Raising a lower bound one three-body moment at a time: 5 electrons in 4 orbitals of the radical CN[NH]

The radical CH₅N₂ (SMILES CN[NH], with its heavy atoms numbered from the left). Bond lengths in Å: N2–N3 1.33. We keep 5 electrons in 4 localized ROHF/cc-pVDZ orbitals of the doublet, and freeze the other 20. Filled in the mean field: 1 = sp(N3), 2 = π(N2–N3). Half filled: 3 = π*(N2–N3). Empty: 4 = outer sp(N3). Outer orbitals lie beyond the valence shells.

Let a_p and b_p remove an up and a down electron from orbital p, and E_pq = a_p†a_q + b_p†b_q. Then H = Σ h_pq E_pq + ½ Σ (pq|rs) (E_pq E_rs − δ_qr E_ps) is defined by these rounded integrals, with h_pq = h_qp and (pq|rs) = (qp|rs) = (rs|pq). Any others are set to zero. That can drop small repulsion integrals, apart from their mean field, which we add to h. With that and the rounding, this H is only a model of the active space. Energies are in millihartree.
h11 = −2584, h22 = −2186, h33 = −2177, h44 = −1166, h12 = 33, h13 = 3, h14 = 391, h23 = 212, h24 = 4, h34 = 12
(11|11) = 767, (11|22) = 364, (11|33) = 562, (11|44) = 626, (22|22) = 580, (22|33) = 438, (22|44) = 326, (33|33) = 568, (33|44) = 480, (44|44) = 558
(12|12) = 13, (13|13) = 70, (14|14) = 134, (23|23) = 106, (24|24) = 5, (34|34) = 23
(11|12) = −4, (11|14) = −177, (11|23) = −120, (11|34) = −4, (22|12) = −4, (22|14) = −50, (22|23) = 80, (22|34) = −2, (33|12) = −4, (33|14) = −130, (33|23) = −80, (33|34) = −3, (44|12) = −3, (44|13) = 2, (44|14) = −120, (44|23) = −93, (44|34) = −4
(12|13) = −28, (12|14) = 2, (12|23) = 3, (12|24) = −3, (12|34) = 10, (13|23) = −5, (13|24) = 8, (13|34) = −23, (14|23) = 46, (14|34) = 3, (23|34) = 3, (24|34) = −9

E₀ is the lowest energy of this finite-basis H for N↑ = 3 up and N↓ = 2 down electrons. Write u_p = a_p†a_p and d_p = b_p†b_p for the occupations. ⟨H⟩ is linear in the moments, the expectation values of normal-ordered products, which make up the reduced density matrices (RDMs). As H is real, we can take the state to be real, so that a product and its adjoint have the same moment. Minimizing ⟨H⟩ over all values of the moments that meet a chosen set of necessary conditions is a semidefinite program, and gives a lower bound (the variational 2-RDM method, or bootstrap).

The N-representability conditions that we impose are:
- Sum rules: ⟨(N↑ − 3)X⟩ = ⟨(N↓ − 2)X⟩ = 0, where X is 1, a_p†a_q or b_p†b_q.
- Products of occupations have the moments of some probability distribution over determinants. Any other moment has the box bounds ±0.5.
- The square O†O has ⟨O†O⟩ ≥ 0 for every real combination O of the operators in a chosen basis, so that their moment matrix ⟨A†B⟩ is positive semidefinite. It has a block for each way of changing N↑ and N↓: a†a (with b†b and 1), a†b, b†a, aa, ba, bb, a†a†, a†b†, b†b†, a, b, a† and b†. Complete blocks give the P (pair), Q (hole pair) and G (particle–hole) conditions.

This H is small enough to diagonalize, so we do that first. To make a trial state, we take the main kets of the exact lowest state, and optimize and round their amplitudes. This trial state, which we don't normalize, gives an upper bound. In its kets, pq creates the singlet pair a_p†b_q† + a_q†b_p†, pp creates a_p†b_p†, and a lone p creates a_p†.
ψ = 500|11 22 3⟩ − 28|22 44 3⟩ + 11|14 33 2⟩ − 11|22 34 1⟩ + 5|11 33 2⟩ − 3|12 33 4⟩ − 3|14 22 3⟩
Its energy is U ≈ −7126.398, and its correlation energy, counted from its first ket, is 10.4. The orbitals hold 1.99, 2.00, 1.00 and 0.01 electrons. By the gap we mean U minus the lower bound, and by a gain or loss a rise or fall of the lower bound.

Let T be a product that moves one or two electrons, and let Π project on a pattern of occupations of some spin orbitals that T leaves alone, its spectators. The Cauchy–Schwarz inequality gives |⟨ΠT⟩| ≤ √(⟨ΠT†T⟩⟨ΠTT†⟩), which is the condition from a 2×2 moment matrix. For T = a1†a2, say, T†T = u2(1 − u1) and TT† = u1(1 − u2). So the right side has the probabilities of the determinants that ΠT acts on and leads to, and our distribution gives both. With one spectator for a T that moves two electrons, or two for a T that moves one, the left sides for all the patterns share a single new three-body moment z: the average of T times the spectators' occupations. Each confines z to an interval, and if the intervals don't meet, the minimizer is ruled out.

We start with these operators in the basis:
Complete blocks: a†a†, a†b†, b†b†
We also impose all these inequalities whose left sides have only one- and two-body moments: those with no spectator, and with one for a T that moves one electron, leaving out any whose ΠT vanishes on every determinant. The bound is then −7134.51.

At each step we add one three-body moment with its inequalities. A candidate's conflict is the highest lower end of its intervals minus the lowest upper end, which is never positive in a true state. We work it out for every new moment whose patterns can all occur. Where it is positive, we shortlist the moments with the largest conflicts, the best by a cheap score that uses ψ, and a few at random. We try each candidate by solving again, and keep the best. Those that we show or work through are picked afterwards: the winner, and a random sample of the others. Choices are made before rounding, and ties or very near ties are broken arbitrarily. Gains, losses and computed bounds follow from the rounded gaps, so a very small gain or loss shows as zero. Moments, matrix entries, weights and other diagnostics are each rounded from unrounded values, so they can disagree in the last digits, or show as zero when small. Numbers are computed in floating point unless they are called proved. Proved bounds are rounded outwards, and the windows between them come from the printed numbers, as do percentages. By the minimizer we mean the optimal moments, taken near their analytic centre if they aren't unique.

Step 1. The gap is 8.11. We try 14 candidates, and show 8.
The minimizer's likeliest determinants have these probabilities (and in ψ): u1u2u3d1d2 0.99 (0.99), u2u3u4d3d4 0.0068 (0.0000), u1u2u3d1d3 0.0011 (0.0001).
(a) Take T = a1†a4 and z = ⟨d1d2T⟩. The minimizer has ⟨T⟩ = −0.0046 (−0.0066 in ψ; coefficient 782 in ⟨H⟩, counting every term with this moment), ⟨d1T⟩ = −0.0031 (−0.0057 in ψ; coefficient −354 in ⟨H⟩) and ⟨d2T⟩ = −0.0075 (−0.0069 in ψ; coefficient −100 in ⟨H⟩).
For d1 = 1 and d2 = 1, |z| ≤ √(0.00000055 × 0.99) = 0.0007.
For d1 = 1 and d2 = 0, |⟨d1T⟩ − z| ≤ √(0.0000091 × 0.0011) = 0.0001, so −0.0032 ≤ z ≤ −0.0030.
For d1 = 0 and d2 = 1, |⟨d2T⟩ − z| ≤ √(0.000057 × 0.00019) = 0.0001, so −0.0076 ≤ z ≤ −0.0074.
For d1 = 0 and d2 = 0, |⟨T⟩ − ⟨d1T⟩ − ⟨d2T⟩ + z| ≤ √(0.0068 × 0.00015) = 0.0010, so −0.0070 ≤ z ≤ −0.0050.
The conflict is 0.0067, and adding z gains 0.70.
(b) Take T = a1†a4 and z = ⟨d3d4T⟩. The minimizer has ⟨T⟩ = −0.0046 (−0.0066 in ψ; coefficient 782 in ⟨H⟩), ⟨d3T⟩ = 0.0029 (0.0003 in ψ; coefficient −260 in ⟨H⟩) and ⟨d4T⟩ = −0.0015 (−0.0009 in ψ; coefficient −240 in ⟨H⟩).
For d3 = 1 and d4 = 1, |z| ≤ √(0.0068 × 0.00015) = 0.0010.
For d3 = 1 and d4 = 0, |⟨d3T⟩ − z| ≤ √(0.0000092 × 0.0011) = 0.0001, so 0.0028 ≤ z ≤ 0.0030.
For d3 = 0 and d4 = 1, |⟨d4T⟩ − z| ≤ √(0.000056 × 0.00019) = 0.0001, so −0.0016 ≤ z ≤ −0.0014.
For d3 = 0 and d4 = 0, |⟨T⟩ − ⟨d3T⟩ − ⟨d4T⟩ + z| ≤ √(0.00000055 × 0.99) = 0.0007, so 0.0053 ≤ z ≤ 0.0067.
The conflict is 0.0067, and adding z gains 0.05.
Other candidates:
T | spectators | conflict | gain
a1†a4 | d2, d4 | 0.0066 | 0.28
a2†a4 | d3, d4 | 0.00061 | 0.00
a1†b1†b4a4 | d2 | 0.073 | 6.05
a1†b2†b3a4 | d4 | 0.078 | 4.65
b1†b2†b4b3 | u1 | 0.071 | 4.18
b1†b2†b4b3 | u4 | 0.071 | 4.18
We keep T = a1†b1†b4a4 with spectator d2.

Step 2. The gap is 2.058. We try 14 candidates, and show 7.
(a) Take T = b2†b3 and z = ⟨u1d1T⟩. The minimizer has ⟨T⟩ = −0.0308 (−0.010 in ψ; coefficient 424 in ⟨H⟩), ⟨u1T⟩ = −0.0322 (−0.010 in ψ; coefficient −240 in ⟨H⟩) and ⟨d1T⟩ = −0.0288 (−0.010 in ψ; coefficient −184 in ⟨H⟩).
For u1 = 1 and d1 = 1, |z| ≤ √(0.000183 × 0.993) = 0.0135.
For u1 = 1 and d1 = 0, |⟨u1T⟩ − z| ≤ √(0.0019 × 0.00000047) = 0.0000, so −0.0322 ≤ z ≤ −0.0322.
For u1 = 0 and d1 = 1, |⟨d1T⟩ − z| ≤ √(0.0014 × 0.0000012) = 0.0000, so −0.0288 ≤ z ≤ −0.0288.
For u1 = 0 and d1 = 0, |⟨T⟩ − ⟨u1T⟩ − ⟨d1T⟩ + z| ≤ √(0.000026 × 0.0034) = 0.0003, so −0.0305 ≤ z ≤ −0.0299.
The conflict is 0.0187, and adding z gains 0.477.
(b) Take T = b2†b3 and z = ⟨u4d1T⟩. The minimizer has ⟨T⟩ = −0.0308 (−0.010 in ψ; coefficient 424 in ⟨H⟩), ⟨u4T⟩ = 0.0014 (0.0002 in ψ; coefficient −186 in ⟨H⟩) and ⟨d1T⟩ = −0.0288 (−0.010 in ψ; coefficient −184 in ⟨H⟩).
For u4 = 1 and d1 = 1, |z| ≤ √(0.0014 × 0.0000014) = 0.0000.
For u4 = 1 and d1 = 0, |⟨u4T⟩ − z| ≤ √(0.000047 × 0.0034) = 0.0004, so 0.0010 ≤ z ≤ 0.0018.
For u4 = 0 and d1 = 1, |⟨d1T⟩ − z| ≤ √(0.000177 × 0.993) = 0.0133, so −0.0421 ≤ z ≤ −0.0155.
For u4 = 0 and d1 = 0, |⟨T⟩ − ⟨u4T⟩ − ⟨d1T⟩ + z| ≤ √(0.0018 × 0) = 0.0000, so 0.0034 ≤ z ≤ 0.0034.
The conflict is 0.0189, and adding z gains 0.477.
Other candidates:
T | spectators | conflict | gain
a1†a4 | d1, d3 | 0.037 | 0.484
a1†a4 | d3, d4 | 0.039 | 0.264
b1†b4 | u4, d2 | 0.043 | 0.823
a1†b2†b3a4 | d1 | 0.00034 | 0.005
b3†b4 | u1, d1 | 0.00039 | 0.007
We keep T = b1†b4 with spectators u4 and d2.

Step 3. The gap is 1.235. We try 13 candidates, and show 6.
(a) Take T = a1†b2†b3a4 and z = ⟨d1T⟩. The minimizer has ⟨T⟩ = −0.0373 (−0.028 in ψ; coefficient 92 in ⟨H⟩).
For d1 = 1, |z| ≤ √(0.001169 × 0.993) = 0.0341.
For d1 = 0, |⟨T⟩ − z| ≤ √(0.00023 × 0.00032) = 0.0003, so −0.0376 ≤ z ≤ −0.0370.
The conflict is 0.0029, and adding z gains 0.041.
(b) Take T = b1†b2†b4b3 and z = ⟨u1T⟩. The minimizer has ⟨T⟩ = 0.0314 (0.022 in ψ; coefficient −76 in ⟨H⟩).
For u1 = 1, |z| ≤ √(0.000764 × 0.993) = 0.0275.
For u1 = 0, |⟨T⟩ − z| ≤ √(0.00023 × 0.000012) = 0.0001, so 0.0313 ≤ z ≤ 0.0315.
The conflict is 0.0038, and adding z gains 0.047.
Other candidates:
T | spectators | conflict | gain
a1†a4 | d1, d3 | 0.014 | 0.072
a1†a4 | d2, d4 | 0.014 | 0.083
a1†b1†b3a4 | d4 | 0.012 | 0.014
a1†b2†b3a4 | d4 | 0.0029 | 0.041
We keep T = a1†a4 with spectators d2 and d4.

Step 4. The gap is 1.152. We try 14 candidates, and show 9.
The minimizer's likeliest determinants have these probabilities (and in ψ): u1u2u3d1d2 0.99 (0.99), u2u3u4d2d4 0.0033 (0.0031), u2u3u4d1d3 0.0012 (0.0008), u1u2u3d3d4 0.0009 (0.0005), u1u2u4d2d3 0.0004 (0.0005), u1u2u3d1d3 0.0004 (0.0001), u1u2u3d2d4 0.0003 (0.0003).
(a) Take T = a3†b1†b4a4 and z = ⟨d2T⟩. The minimizer has ⟨T⟩ = −0.0058 (0.000 in ψ; coefficient 6 in ⟨H⟩).
For d2 = 1, |z| ≤ √(0.00000075 × 0.99) = 0.0009.
For d2 = 0, |⟨T⟩ − z| ≤ √(0.000033 × 0.00036) = 0.0001, so −0.0059 ≤ z ≤ −0.0057.
The conflict is 0.0048, and adding z gains 0.017.
(b) Take T = a1†b2†b3a4 and z = ⟨d4T⟩. The minimizer has ⟨T⟩ = −0.03599 (−0.028 in ψ; coefficient 92 in ⟨H⟩).
For d4 = 1, |z| ≤ √(0.000092 × 0.00028) = 0.00016.
For d4 = 0, |⟨T⟩ − z| ≤ √(0.001228 × 0.9932) = 0.03492, so −0.07091 ≤ z ≤ −0.00107.
The conflict is 0.00091, and adding z gains 0.011.
Other candidates:
T | spectators | conflict | gain
a3†a4 | d3, d4 | 0.0011 | 0.000
a1†b1†b3a4 | d2 | 0.0079 | 0.008
a1†b1†b3a4 | d4 | 0.0079 | 0.008
a3†b1†b4a4 | d3 | 0.0048 | 0.017
b2†b4 | u4, d1 | 0.0038 | 0.007
a3†b2†b4a4 | d1 | 0.0034 | 0.019
b1†b2†b4b3 | u4 | 0.0019 | 0.034
We keep T = b1†b2†b4b3 with spectator u4.

Step 5. The gap is 1.118. We try 14 candidates, and show 6.
(a) Take T = b1†b3 and z = ⟨u4d4T⟩. The minimizer has ⟨T⟩ = −0.0028 (0.0000 in ψ; coefficient 6 in ⟨H⟩), ⟨u4T⟩ = 0.0000 (0.000000 in ψ; coefficient 4 in ⟨H⟩) and ⟨d4T⟩ = −0.0001 (0.00000 in ψ; coefficient −2 in ⟨H⟩).
For u4 = 1 and d4 = 1, |z| ≤ √(0.000031 × 0.000012) = 0.0000.
For u4 = 1 and d4 = 0, |⟨u4T⟩ − z| ≤ √(0.00046 × 0.000037) = 0.0001, so −0.0001 ≤ z ≤ 0.0001.
For u4 = 0 and d4 = 1, |⟨d4T⟩ − z| ≤ √(0.0010 × 0) = 0.0000, so −0.0001 ≤ z ≤ −0.0001.
For u4 = 0 and d4 = 0, |⟨T⟩ − ⟨u4T⟩ − ⟨d4T⟩ + z| ≤ √(0 × 0.99) = 0.0000, so 0.0027 ≤ z ≤ 0.0027.
The conflict is 0.0028, and adding z gains 0.006.
(b) Take T = b2†b4 and z = ⟨u4d1T⟩. The minimizer has ⟨T⟩ = −0.0036 (0.000 in ψ; coefficient 8 in ⟨H⟩), ⟨u4T⟩ = 0.0000 (0.00000 in ψ; coefficient 0 in ⟨H⟩) and ⟨d1T⟩ = −0.0035 (0.000 in ψ; coefficient −4 in ⟨H⟩).
For u4 = 1 and d1 = 1, |z| ≤ √(0.000012 × 0.000037) = 0.0000.
For u4 = 1 and d1 = 0, |⟨u4T⟩ − z| ≤ √(0.000031 × 0.00046) = 0.0001, so −0.0001 ≤ z ≤ 0.0001.
For u4 = 0 and d1 = 1, |⟨d1T⟩ − z| ≤ √(0 × 0.99) = 0.0000, so −0.0035 ≤ z ≤ −0.0035.
For u4 = 0 and d1 = 0, |⟨T⟩ − ⟨u4T⟩ − ⟨d1T⟩ + z| ≤ √(0.0010 × 0) = 0.0000, so 0.0001 ≤ z ≤ 0.0001.
The conflict is 0.0036, and adding z gains 0.008.
Other candidates:
T | spectators | conflict | gain
b1†b3 | u4, d2 | 0.0027 | 0.006
a3†b1†b4a4 | d2 | 0.0037 | 0.007
a3†b1†b4a4 | d3 | 0.0037 | 0.007
a3†b2†b4a4 | d1 | 0.0023 | 0.012
We keep T = a3†b2†b4a4 with spectator d1.

Step 6. The gap is 1.106. We try 14 candidates, and show 7.
(a) Take T = b1†b3 and z = ⟨u4d2T⟩. The minimizer has ⟨T⟩ = −0.0026 (0.0000 in ψ; coefficient 6 in ⟨H⟩), ⟨u4T⟩ = 0.0000 (0.000000 in ψ; coefficient 4 in ⟨H⟩) and ⟨d2T⟩ = −0.0025 (0.0000 in ψ; coefficient −6 in ⟨H⟩).
For u4 = 1 and d2 = 1, |z| ≤ √(0.00045 × 0.000038) = 0.0001.
For u4 = 1 and d2 = 0, |⟨u4T⟩ − z| ≤ √(0.000026 × 0.000021) = 0.0000, so 0.0000 ≤ z ≤ 0.0000.
For u4 = 0 and d2 = 1, |⟨d2T⟩ − z| ≤ √(0.000000022 × 0.99) = 0.0001, so −0.0026 ≤ z ≤ −0.0024.
For u4 = 0 and d2 = 0, |⟨T⟩ − ⟨u4T⟩ − ⟨d2T⟩ + z| ≤ √(0.0010 × 0) = 0.0000, so 0.0001 ≤ z ≤ 0.0001.
The conflict is 0.0025, and adding z gains 0.009.
(b) Take T = a3†b1†b4a4 and z = ⟨d2T⟩. The minimizer has ⟨T⟩ = −0.0033 (0.0000 in ψ; coefficient 6 in ⟨H⟩).
For d2 = 1, |z| ≤ √(0 × 0.99) = 0.0000.
For d2 = 0, |⟨T⟩ − z| ≤ √(0.000011 × 0.00028) = 0.0001, so −0.0034 ≤ z ≤ −0.0032.
The conflict is 0.0032, and adding z gains 0.004.
Other candidates:
T | spectators | conflict | gain
b1†b2 | u3, d4 | 0.00024 | 0.009
b1†b3 | u4, d4 | 0.0025 | 0.009
a1†b1†b3a4 | d4 | 0.0024 | 0.001
b2†b4 | u3, d1 | 0.0027 | 0.008
b2†b4 | u4, d1 | 0.0047 | 0.012
We keep T = b2†b4 with spectators u4 and d1.

With 6 three-body moments, the bound is −7127.492 and the gap is 1.094. We stop here, because our limited search finds no candidate that gains much, though a wider one might. This is what each of the earlier moments is now worth:
T | spectators | gain when added | loss if removed now
a1†b1†b4a4 | d2 | 6.05 | 2.22
b1†b4 | u4, d2 | 0.823 | 0.639
a1†a4 | d2, d4 | 0.083 | 0.047
b1†b2†b4b3 | u4 | 0.034 | 0.024
a3†b2†b4a4 | d1 | 0.012 | 0.016
Adding all the 234 other such moments whose patterns can all occur would leave a gap of 1.056.
For comparison, complete P, Q and G conditions with our distribution over determinants but none of these inequalities would leave a gap of 0.079. Adding the T1 and T2 conditions as well, ⟨O†O + OO†⟩ ≥ 0 for every cubic O, would leave 0.061.

The sum-of-squares certificate for the conditions that we chose, rounded to rational numbers and verified in exact arithmetic, proves E₀ ≥ −7127.493.

With the trial state, we have proved −7127.493 ≤ E₀ ≤ −7126.398, a window of 1.095, or 11% of ψ's correlation energy. Our earlier diagonalization gave E₀ ≈ −7126.459, so the lower bound is off by 1.034 and the upper by 0.061.